Casimir bounds for Cr₉ as a 9-site fragment of the face-centred cubic lattice

All 9 sites are Cr³⁺ (s = 3/2). H = Σ J Sᵢ·Sⱼ over 13 bonds (model values, cm⁻¹):
J = 20 on 1–3, 2–3, 4–5, 4–7
J = 16 on 1–2, 3–5, 3–7, 3–8, 5–8, 7–8
J = 12 on 5–6, 5–7, 7–9
Bound E₀, the lowest of its 262,144 energies, by splitting H into solvable pieces.

Bounds are rounded outwards (lower ones down, upper ones up). Gaps, the slack and its shares come from the printed numbers.

If H is a sum of pieces, E₀ is at least the sum of their lowest eigenvalues. S(A) sums the spins on the sites A, so S(A)² = Σ s(s+1) + 2Σ Sᵢ·Sⱼ. Two such spins of sizes a and b, coupled to c (written a ⊗ b → c), have S(A)·S(B) = [c(c+1) − a(a+1) − b(b+1)]/2. Images are under the 4 symmetries generated by (1 2) and (5 7)(6 9).

Minimizing each bond, E₀ ≥ −6×16×(3/2)×(3/2 + 1) − 4×20×(3/2)×(3/2 + 1) − 3×12×(3/2)×(3/2 + 1) = −795. That would need S₃·S(1,2,5,7,8) = −5×3.75 = −18.75, below its minimum −12.75.

A star is a site with some of its neighbours. A linear program shares the couplings among stars:
  4 S₃·S(1,2,5,7,8) ≥ −4×(3/2)×(15/2 + 1) = −51
  6 S₅·S(3,4,6,7,8) ≥ −6×(3/2)×(15/2 + 1) = −76.5; likewise S₇·S(3,4,5,8,9)
  6 S₅·S(3,4,6,8) ≥ −6×(3/2)×(6 + 1) = −63; likewise S₇·S(3,4,8,9)
  8 S₃·S(1,2,8) ≥ −8×(3/2)×(9/2 + 1) = −66
  4 S₈·S(3,5,7) ≥ −4×(3/2)×(9/2 + 1) = −33
  8 S₁·S(2,3) ≥ −8×(3/2)×(3 + 1) = −48; likewise S₂·S(1,3)
  8 S₄·S(5,7) ≥ −8×(3/2)×(3 + 1) = −48
Pairs in several pieces get their full J: 2×8 = 16 on 1–2; 2×8 + 4 = 20 on 1–3; 2×6 + 4 = 16 on 3–5, 5–8; 8 + 2×4 = 16 on 3–8; 8 + 2×6 = 20 on 4–5; 2×6 = 12 on 5–6, 5–7 (and pairs equivalent by symmetry). So E₀ ≥ −51 − 2×76.5 − 2×63 − 66 − 33 − 2×48 − 48 = −573. No weights do better: ⟨Sᵢ·Sⱼ⟩ = −3.75 on 1–2, 3–8; −2.25 on 1–3, 2–3, 3–5, 3–7, 5–7, 5–8, 7–8; −3 on 4–5, 4–7, 5–6, 7–9 obeys all such inequalities at this energy. But it makes S(3,5,7,8)² = 15 + 2×(−5×2.25 − 3.75) = −15, below its minimum 0.

Adding triangles and tetrahedra:
  8 S(3,5,7,8)² ≥ 0
  8 S(1,2,3)² ≥ 8×(1/2)×(3/2) = 6
  4 S₃·S(1,2) ≥ −4×(3/2)×(3 + 1) = −24
  8 S₄·S(5,7) ≥ −8×(3/2)×(3 + 1) = −48
  12 S₅·S(4,6) ≥ −12×(3/2)×(3 + 1) = −72; likewise S₇·S(4,9)
  −4 S₅·S₇ ≥ −4×(3/2)×(3/2) = −9
Pairs in several pieces get their full J: 16 + 4 = 20 on 1–3; 12 + 8 = 20 on 4–5; 16 − 4 = 12 on 5–7 (and pairs equivalent by symmetry). Subtract the squares' s(s+1) terms, 56×3.75 = 210. So E₀ ≥ 6 − 24 − 48 − 2×72 − 9 − 210 = −429. Bicliques such as S(5,7)·S(3,4,8) gain nothing.

S(A)², S(B)² and S(A)·S(B) commute, so mixed pieces are solvable too, bonded or not:
  8 S₅·S(3,4,6,7,8) + (4/3) S(3,4,6,7,8)² is least at 3/2 ⊗ 9/2 → 3: 8×(−33/4) + (4/3)×(99/4) = −33 [2 images]
  4 S₅·S(3,4,6,8) + (1/2) S(3,4,6,8)² is least at 3/2 ⊗ 6 → 9/2: 4×(−21/2) + (1/2)×42 = −21 [2 images]
  −(8/3) S₆·S(3,4,7,8) + (2/3) S(3,4,7,8)² is least at 3/2 ⊗ 3 → 9/2: −(8/3)×(9/2) + (2/3)×12 = −4 [2 images]
  20 S₃·S(1,2) + 8 S(1,2)² is least at 3/2 ⊗ 2 → 1/2: 20×(−9/2) + 8×6 = −42
  −10 S₄·S(3,8) + (5/2) S(3,8)² is least at 3/2 ⊗ 3 → 9/2: −10×(9/2) + (5/2)×12 = −15
  4 S₄·S(5,7) − 2 S(5,7)² is least at 3/2 ⊗ 3 → 3/2: 4×(−6) − 2×12 = −48
  −S₆·S(3,8) + (1/4) S(3,8)² is least at 3/2 ⊗ 3 → 9/2: −(9/2) + (1/4)×12 = −3/2 [2 images]
  −S₄·S₆ ≥ −(3/2)×(3/2) = −9/4; likewise S₄·S₉
Pairs in several pieces get their full J: 2×8/3 + 2×4/3 + 2×1 − 10 = 0 on 3–4, 4–8; 8 + 4 + 8/3 + 4/3 = 16 on 3–5, 5–8; 8/3 + 1 − 1 − 8/3 = 0 on 3–6, 4–6, 6–8; 5 + 2×8/3 + 2×4/3 + 2×1 + 2×1/2 = 16 on 3–8; 8 + 2×4 + 8/3 + 4/3 = 20 on 4–5; 8 + 4 = 12 on 5–6; 2×8 − 4 = 12 on 5–7; 8/3 − 8/3 = 0 on 5–9 (and pairs equivalent by symmetry). Subtract the squares' s(s+1) terms, (122/3)×(15/4) = 305/2. So E₀ ≥ −2×33 − 2×21 − 2×4 − 42 − 15 − 48 − 2×3/2 − 2×9/4 − 305/2 = −381.

Any state's mean energy bounds E₀ from above. A collinear state with 3, 4, 6, 8, 9 down frustrates 1–2, 3–8, 5–7 and gives −4×45 − 4×36 − 2×27 + 27 + 2×36 = −279. In a coupled state Sᵢ acts as gᵢS(A) (projection theorem), with g = 1 at first. Joining A to B adds the energy K times the product S(A)·S(B), where K = Σ J gᵢgⱼ over the bonds between them:
  Align S(3,6) to 3: g = 1/2.
  Align S(4,8) to 3: g = 1/2.
  S₁ with S₂, 3/2 ⊗ 3/2 → 1: product (2 − 3.75 − 3.75)/2 = −2.75, K = 16, energy −44; g scales by 1/2 and 1/2.
  S(1,2) with S(3,6), 1 ⊗ 3 → 2: product (6 − 2 − 12)/2 = −4, K = 2×20×(1/2)×(1/2) = 10, energy −40; g scales by (2 − 4)/6 = −1/3 and 4/3.
  S(1,2,3,6) with S(4,8), 2 ⊗ 3 → 5: product (30 − 6 − 12)/2 = 6, K = 16×(1/2)×(2/3) = 16/3, energy 32; g scales by (6 + 6)/30 = 2/5 and 3/5.
  S(1,2,3,4,6,8) with S₅, 5 ⊗ 3/2 → 7/2: product (15.75 − 30 − 3.75)/2 = −9, K = 16×(4/15) + 20×(3/10) + 12×(4/15) + 16×(3/10) = 274/15, energy −164.4; g scales by (30 − 9)/15.75 = 4/3 and −1/3.
  S(1…6,8) with S₉, 7/2 ⊗ 3/2 → 5: product (30 − 15.75 − 3.75)/2 = 5.25, K = 0, energy 0; g scales by (15.75 + 5.25)/30 = 7/10 and 3/10.
  S(1…6,8,9) with S₇, 5 ⊗ 3/2 → 7/2: product (15.75 − 30 − 3.75)/2 = −9, K = 16×(56/225) + 20×(7/25) + 12×(−7/30) + 16×(7/25) + 12×(3/10) = 3344/225, energy −133.76.
So E₀ ≤ −44 − 40 + 32 − 164.4 − 133.76 = −350.16, with S = 7/2.

method | certified E₀ | relative gap to −365.87
13 bonds | ≥ −795.00 | 117%
+ 85 stars | ≥ −573.00 | 57%
+ 7 triangles and tetrahedra | ≥ −429.00 | 17%
+ 6 bicliques | ≥ −429.00 | 17%
13 pieces as above | ≥ −381.00 | 4.1%
SDP, ⟨O†O⟩ ≥ 0 for O linear in the spins (19 moments, <0.1 s) | ≥ −481.88 | 32%
SDP, O quadratic (282 moments, 0.2 s) | ≥ −370.19 | 1.2%
collinear | ≤ −279.00 | 24%
coupled | ≤ −350.16 | 4.3%
matrix-product state (65 multiplets kept, S = 5/2, 2 s) | ≤ −365.87 | 0

Uncertified ⟨Sᵢ·Sⱼ⟩, averaged over images, in the matrix-product state (coupled state in brackets): −0.75 (−2.75) on 1–2, −2.11 (−1.00) on 1–3, −1.96 (−2.32) on 3–5, 1.32 (2.00) on 3–8, −2.72 (−2.61) on 4–5, −2.66 (−2.55) on 5–6, 2.06 (2.10) on 5–7, −2.51 (−2.61) on 5–8. The last split's slack, −365.87 + 381 = 15.13, divides among its pieces by how far their means in that state (from unrounded correlations) exceed their minima:
piece | mean | minimum | share with images
20 S₃·S(1,2) + 8 S(1,2)² | −36.3 | −42 | 38%
4 S₄·S(5,7) − 2 S(5,7)² | −45.0 | −48 | 20%
8 S₅·S(3,4,6,7,8) + (4/3) S(3,4,6,7,8)² | −31.63 | −33 | 18%
−(8/3) S₆·S(3,4,7,8) + (2/3) S(3,4,7,8)² | −3.34 | −4 | 9%
−10 S₄·S(3,8) + 2.5 S(3,8)² | −14.0 | −15 | 7%
4 S₅·S(3,4,6,8) + 0.5 S(3,4,6,8)² | −20.70 | −21 | 4%
−S₆·S(3,8) + 0.25 S(3,8)² | −1.28 | −1.5 | 3%
−S₄·S₆ | −2.11 | −2.25 | 2%
Rounding makes the shares total 101%.